How small can Nb¹¹⁺ be?

Nb¹¹⁺ (zinc-like niobium) has 30 electrons and a fixed nucleus, with H = Σᵢ(−½∇ᵢ² − 41/rᵢ) + W (continuum, nonrelativistic, atomic units), where W sums 1/rᵢⱼ over 435 pairs. What do bounds on energies prove about ⟨Σrᵢ⟩, ⟨Σrᵢ²⟩ and ⟨Σ1/rᵢ²⟩ in an exact ground state, of energy E?

Bounds are rounded outwards (lower ones down, upper ones up), as are the two percentages that pin ⟨Σ1/rᵢ²⟩. The gap and percentages come from the printed numbers.

The Hartree–Fock determinant [Ar] 3d¹⁰ 4s² ¹S gives E ≤ −3716. So for an observable A and any number t, a lower bound L on H + tA gives, in the ground state, t⟨A⟩ ≥ L − E ≥ L + 3716. Smearing the 30 electrons to Gaussians of width s lowers their repulsion, and their difference from a screening charge (charges q shaped like exp(−r²/a²)) has a positive Coulomb energy. Dropping that square gives Onsager's inequality W ≥ Σᵢu(rᵢ) − D, with u(r) = maxₛ[Σq erf(r/√(a² + s²))/r − 1/(√(2π)s)] and D = ΣΣqq′/√(π(a² + a′²)). That leaves independent electrons, whose lowest levels we add up. At t = 0, (q, a) = (1.8, 0.037), (6.1, 0.11), (15.6, 0.32), (6.4, 0.67) gives D ≤ 1256.10 (the unrounded sum of self-energies near 34.9, 135, 303, 24.4 and cross terms near 107, 98.4, 19.4, 317, 64.9, 152). At a few radii, with one term for each Gaussian and the smeared electron's self-energy last, adding the terms as rounded:

r | best s | u(r) | screened charge 41 − ru
0.02 | 0.026 | 42 + 60 + 55 + 11 − 15 = 153 | 37.9
0.05 | 0.034 | 30.3 + 56.2 + 54.3 + 10.7 − 11.7 = 139.8 | 34.0
0.1 | 0.050 | 17.6 + 46.2 + 52.7 + 10.7 − 8.0 = 119.2 | 29.1
0.2 | 0.083 | 9.0 + 29.3 + 47.4 + 10.4 − 4.8 = 91.3 | 22.7
0.5 | 0.18 | 3.60 + 12.19 + 29.51 + 8.86 − 2.22 = 51.94 | 15.0
1 | 0.40 | 1.80 + 6.10 + 15.51 + 5.95 − 1.00 = 28.36 | 12.6
2 | 0.90 | 0.90 + 3.04 + 7.78 + 3.16 − 0.44 = 14.44 | 12.1

Lower bounds on the filled levels of −½∇² − 41/r + u are 1s² −695.16, 2s² −105.00, 2p⁶ −98.03, 3s² −25.04, 3p⁶ −22.25, 3d¹⁰ −16.99, 4s² −9.46, so E ≥ −2560.90 − 1256.10 ≥ −3817. That gap, 101 or 2.7% of the upper bound's size, gets divided by t, so t can't be small, while a large t distorts the atom.

The virial theorem puts the kinetic energy at T ≤ 3817. Hardy's inequality gives ⟨Σ1/rᵢ²⟩ ≤ 8T ≤ 30536. Filling oscillator shells, 2 × 1.5 + 6 × 2.5 + 12 × 3.5 + 10 × 4.5 = 105, gives ⟨Σrᵢ²⟩ ≥ 105²/2T ≥ 1.44. Filling hydrogenic ones gives ⟨Σ1/rᵢ⟩ ≤ 2√((2/2 + 8/8 + 18/18 + 2/32)T) ≤ 217, so ⟨Σrᵢ⟩ ≥ 30²/217 ≥ 4.1. Adding tA to the one-electron potential, and refitting the screening, gives, around the best t:

A | t | L | ⟨A⟩
Σ1/rᵢ² | −0.02 | −4002 | ≤ 14300
Σ1/rᵢ² | −0.05 | −4366 | ≤ 13000
Σ1/rᵢ² | −0.1 | −5579 | ≤ 18630
Σ1/rᵢ² | 0.03 | −3594 | ≥ 4066
Σ1/rᵢ² | 0.07 | −3361 | ≥ 5071
Σ1/rᵢ² | 0.15 | −3023 | ≥ 4620
Σrᵢ | 50 | −3342 | ≥ 7.4
Σrᵢ | 100 | −2932 | ≥ 7.8
Σrᵢ | 200 | −2198 | ≥ 7.5
Σrᵢ² | 70 | −3536 | ≥ 2.57
Σrᵢ² | 150 | −3310 | ≥ 2.70
Σrᵢ² | 300 | −2963 | ≥ 2.51

With the term 150r², (q, a) = (1.6, 0.036), (5.2, 0.099), (19.4, 0.27), (3.7, 0.39) gives D ≤ 1562.73 and, per electron, the lower bounds 1s² −677.06, 2s² −85.98, 2p⁶ −79.30, 3s² 6.75, 3p⁶ 8.40, 3d¹⁰ 10.35, 4f² 43.97, so H + tA ≥ −1746.54 − 1562.73 ≥ −3310. Hence ⟨Σrᵢ²⟩ ≥ (−3310 + 3716)/150 ≥ 2.70. Compared with t = 0, this filling has 2 more in 4f, with 2 fewer in 4s.

With the term 100r, (q, a) = (1.7, 0.036), (5.5, 0.1), (18.5, 0.27), (4.3, 0.41) gives D ≤ 1570.83 and, per electron, the lower bounds 1s² −671.56, 2s² −74.18, 2p⁶ −68.55, 3s² 20.98, 3p⁶ 22.68, 3d¹⁰ 25.05, 4f² 56.89, so H + tA ≥ −1360.46 − 1570.83 ≥ −2932. Hence ⟨Σrᵢ⟩ ≥ (−2932 + 3716)/100 ≥ 7.8.

The term −0.05/r² lowers the effective l of s states to √(¼ − 0.1) − ½ = −0.11. Then (q, a) = (1.7, 0.031), (6, 0.1), (15.6, 0.31), (6.6, 0.64) gives D ≤ 1303.49 and, per electron, the lower bounds 1s² −911.76, 2s² −124.08, 2p⁶ −101.44, 3s² −28.26, 3p⁶ −22.65, 3d¹⁰ −16.92, 4s² −10.20, so H + tA ≥ −3062.34 − 1303.49 ≥ −4366. Hence ⟨Σ1/rᵢ²⟩ ≤ (−4366 + 3716)/(−0.05) ≤ 13000.

For comparison, per electron in the determinant's (not canonical) orbitals:

subshell | ⟨1/r²⟩ | ⟨r⟩ | ⟨r²⟩
1s | 3293 | 0.0372 | 0.00185
2s | 339 | 0.162 | 0.0310
2p | 113 | 0.139 | 0.0237
3s | 61.4 | 0.450 | 0.232
3p | 20.0 | 0.446 | 0.230
3d | 10.6 | 0.424 | 0.214
4s | 13.3 | 1.05 | 1.24
sum over all 30 | 8317 | 11.1 | 6.67

So ⟨Σ1/rᵢ²⟩, of which 1s supplies 79%, is pinned between 60% and 157% of the determinant's value. The bound on ⟨Σrᵢ⟩ reaches 70% (from T alone, 37%), and that on ⟨Σrᵢ²⟩, of which 4s supplies 37%, reaches 40% (from T alone, 22%). Neither gets an upper bound, since for t < 0 the energy is unbounded below.